Ground-state bootstrap of a soft mode with two components

On the whole of ℝ², with ħ = 1, H = ½(p_x² + p_y²) + V and
  V = 0.25(x² + y²) + 0.5(x² + y²)² + 0.1(x² + y²)³ + 0.5(x³ − 3xy²).
Bound the ground energy E₀ on both sides.

Bounds, including derived ones, are rounded outwards (lower ones down, upper ones up). Widths and growth factors come from the printed numbers, and keep two significant digits.

Expanded, V = 0.1x⁶ + 0.3x⁴y² + 0.3x²y⁴ + 0.1y⁶ + 0.5x⁴ + x²y² + 0.5y⁴ + 0.5x³ − 1.5xy² + 0.25x² + 0.25y². The ground state is invariant under y → −y. The partial derivatives of V are
  V_x = 0.6x⁵ + 1.2x³y² + 0.6xy⁴ + 2x³ + 2xy² + 1.5x² − 1.5y² + 0.5x
  V_y = 0.6x⁴y + 1.2x²y³ + 0.6y⁵ + 2x²y + 2y³ − 3xy + 0.5y
Stationarity, ⟨[H, O]⟩ = 0, gives
  O = xp_x: ⟨p_x²⟩ = 0.6⟨x⁶⟩ + 1.2⟨x⁴y²⟩ + 0.6⟨x²y⁴⟩ + 2⟨x⁴⟩ + 2⟨x²y²⟩ + 1.5⟨x³⟩ − 1.5⟨xy²⟩ + 0.5⟨x²⟩
  O = yp_y: ⟨p_y²⟩ = 0.6⟨x⁴y²⟩ + 1.2⟨x²y⁴⟩ + 0.6⟨y⁶⟩ + 2⟨x²y²⟩ + 2⟨y⁴⟩ − 3⟨xy²⟩ + 0.5⟨y²⟩
  O = p_x: 0.6⟨x⁵⟩ + 1.2⟨x³y²⟩ + 0.6⟨xy⁴⟩ + 2⟨x³⟩ + 2⟨xy²⟩ + 1.5⟨x²⟩ − 1.5⟨y²⟩ + 0.5⟨x⟩ = 0
So E₀ = ⟨ε⟩, with ε = 0.4x⁶ + 1.2x⁴y² + 1.2x²y⁴ + 0.4y⁶ + 1.5x⁴ + 3x²y² + 1.5y⁴ + 1.25x³ − 3.75xy² + 0.5x² + 0.5y².

Every state has ⟨O†O⟩ ≥ 0, and the ground state also has ⟨O†[H, O]⟩ ≥ 0, as O cannot lower its energy. For O = ∂_x + W, with a polynomial W, these are ⟨P⟩ ≥ 0 and ⟨N⟩ ≥ 0, where
  P = xV_x + W² − W_x, N = ½V_xx − 2WV_x + 0.5|∇W|², and likewise in the other variables.

From below:
  O = ∂_x + 1.4x + 0.29x² − 0.29y² + 0.34x³ + 0.34xy²: P₁ = 0.7156x⁶ + 1.4312x⁴y² + 0.7156x²y⁴ + 0.1972x⁵ − 0.1972xy⁴ + 3.0361x⁴ + 2.7838x²y² + 0.0841y⁴ + 2.312x³ − 2.312xy² + 1.44x² − 0.34y² − 0.58x − 1.4
  O = ∂_y + 1.4y − 0.58xy + 0.34x²y + 0.34y³: P₂ = 0.7156x⁴y² + 1.4312x²y⁴ + 0.7156y⁶ − 0.3944x³y² − 0.3944xy⁴ + 3.2884x²y² + 2.952y⁴ − 4.624xy² − 0.34x² + 1.44y² + 0.58x − 1.4
  ε − 0.496P₁ − 0.496P₂ = 0.0450624x⁶ + 0.1351872x⁴y² + 0.1351872x²y⁴ + 0.0450624y⁶ − 0.0978112x⁵ + 0.1956224x³y² + 0.2934336xy⁴ − 0.0059056x⁴ − 0.0118112x²y² − 0.0059056y⁴ + 0.103248x³ − 0.309744xy² − 0.0456x² − 0.0456y² + 1.3888
This equals 1.346 + Σ vᵀGv, where the positive pivots of G's Gaussian elimination show that it is a sum of squares:
  v = (xy², x³, y², x², x, 1), G = [0.1311872, 0.0025936, 0.0967168, 0.047, −0.041, −0.062; 0.0025936, 0.0450624, 0.0008112, −0.0489056, −0.041, 0.021; 0.0967168, 0.0008112, 0.0760944, 0.0370944, −0.030872, −0.0483; 0.047, −0.0489056, 0.0370944, 0.0760944, 0.030624, −0.048; −0.041, −0.041, −0.030872, 0.030624, 0.0504, 0; −0.062, 0.021, −0.0483, −0.048, 0, 0.0428], pivots ≈ 0.13, 0.045, 0.0048, 0.0038, 7.4×10⁻⁴, 0.0015
  v = (y³, x²y, xy, y), G = [0.0450624, 0.002, 0.05, −0.041; 0.002, 0.13, 0.05, −0.041; 0.05, 0.05, 0.078, −0.062; −0.041, −0.041, −0.062, 0.051], pivots ≈ 0.045, 0.13, 0.0049, 9.9×10⁻⁴
Hence E₀ ≥ 1.346.

From above:
  O = ∂_x + 2.9x: N₃ = −3.48x⁶ − 6.96x⁴y² − 3.48x²y⁴ − 10.1x⁴ − 9.8x²y² + 0.3y⁴ − 8.7x³ + 8.7xy² + 0.1x² + y² + 1.5x + 4.455
  O = ∂_y + 2.9y: N₄ = −3.48x⁴y² − 6.96x²y⁴ − 3.48y⁶ + 0.3x⁴ − 9.8x²y² − 10.1y⁴ + 17.4xy² + x² + 0.1y² − 1.5x + 4.455
  −ε − 0.16N₃ − 0.16N₄ = 0.1568x⁶ + 0.4704x⁴y² + 0.4704x²y⁴ + 0.1568y⁶ + 0.068x⁴ + 0.136x²y² + 0.068y⁴ + 0.142x³ − 0.426xy² − 0.676x² − 0.676y² − 1.4256
This equals −2.08 + Σ vᵀGv:
  v = (xy², x³, y², x², x, 1), G = [0.5344, −0.0248, 0, 0, −0.13, −0.2; −0.0248, 0.1568, 0, 0, −0.15, 0.06; 0, 0, 0.348, 0.328, −0.013, −0.428; 0, 0, 0.328, 0.368, 0.011, −0.44; −0.13, −0.15, −0.013, 0.011, 0.204, 0; −0.2, 0.06, −0.428, −0.44, 0, 0.6544], pivots ≈ 0.53, 0.16, 0.35, 0.059, 0.0063, 0.014
  v = (y³, x²y, y), G = [0.1568, −0.032, −0.14; −0.032, 0.52, −0.13; −0.14, −0.13, 0.18], pivots ≈ 0.16, 0.51, 0.0060
Hence E₀ ≤ 2.08.

Give weight 1 to x and y and weight 3 to each momentum. Both conditions, for all O up to a total weight, and stationarity, for products of two such O, form a semidefinite program in the moments. Its least and greatest ⟨H⟩ bound E₀, and its duals are checked exactly. The width between the bounds is relative to the zero-point energy, E₀ − min V ≈ 1.41.

constraints | free moments | lower | upper | width | seconds
⟨V⟩ with position moments only | 15 | −0.0001 | none | — | 0.02
weight 3, without ⟨O†[H, O]⟩ ≥ 0 | 14 | 1.352 | none | — | 0.03
weight 3 (12 operators) | 19 | 1.352 | 1.85 | 0.35 | 0.06
weight 4 (21 operators) | 34 | 1.4006 | 1.4085 | 0.0056 | 0.1
weight 5 (33 operators) | 52 | 1.40465 | 1.40517 | 3.7×10⁻⁴ | 0.3
weight 6 (51 operators) | 70 | 1.4050008 | 1.405014 | 9.4×10⁻⁶ | 1
weight 7 (75 operators) | 97 | 1.40500304 | 1.40500306 | 1.4×10⁻⁸ | 3

Trial states give E₀ ≤ 1.424 (Hartree product) and E₀ ≤ 1.40500306 (44 oscillator states a variable). The bootstrap's upper bound passes the first at weight 4.

With constraints left out at weight 5, each bound's distance from the opposite end of the best interval, [1.40500304, 1.40500306], grows by the factor in brackets:

restriction | lower | upper
momenta appear in no product | 1.4024 (×7.4) | 1.66 (×1500)
no O above weight 3 mixes variables | 1.3991 (×17) | 1.51 (×630)
⟨O†O⟩ only to weight 4 | 1.4038 (×3.4) | 1.4070 (×12)
no O of weight 5 acts on x | 1.4029 (×6.0) | 1.4079 (×17)
no O of weight 5 acts on y | 1.4021 (×8.2) | 1.4077 (×16)

The same constraints bound other means. The further columns are uncertified.

mean of | certified at weight 5 | a loose optimum at weight 3, without ⟨O†[H, O]⟩ ≥ 0 | Hartree product state
x | [−0.00040, 0.00044] | 0 within 10⁻⁴ | 0.013
x² | [0.28035, 0.28095] | 0.31 | 0.27
y² | [0.28034, 0.28096] | 0.31 | 0.27
x²y² | [0.07241, 0.07272] | 0.073 | 0.075
x⁴ | [0.21731, 0.21806] | 0.22 | 0.21
p_x² | [0.92302, 0.92358] | 0.90 | 0.93

The covariance of x² and y² is in [−0.00653, −0.00587], so they are anticorrelated. O = y + 0.18xy − 0.07x²y − 0.07y³ has zero mean, ⟨O[H, O]⟩ ≤ 0.4369 and ⟨O²⟩ ≥ 0.2492, so E₁ − E₀ ≤ 1.754 (diagonalization gives 1.750). The harmonic approximation min V + ½Σω, with min V ≈ 0 and ω ≈ 0.71, 0.71, gives 0.71, which is provably too low.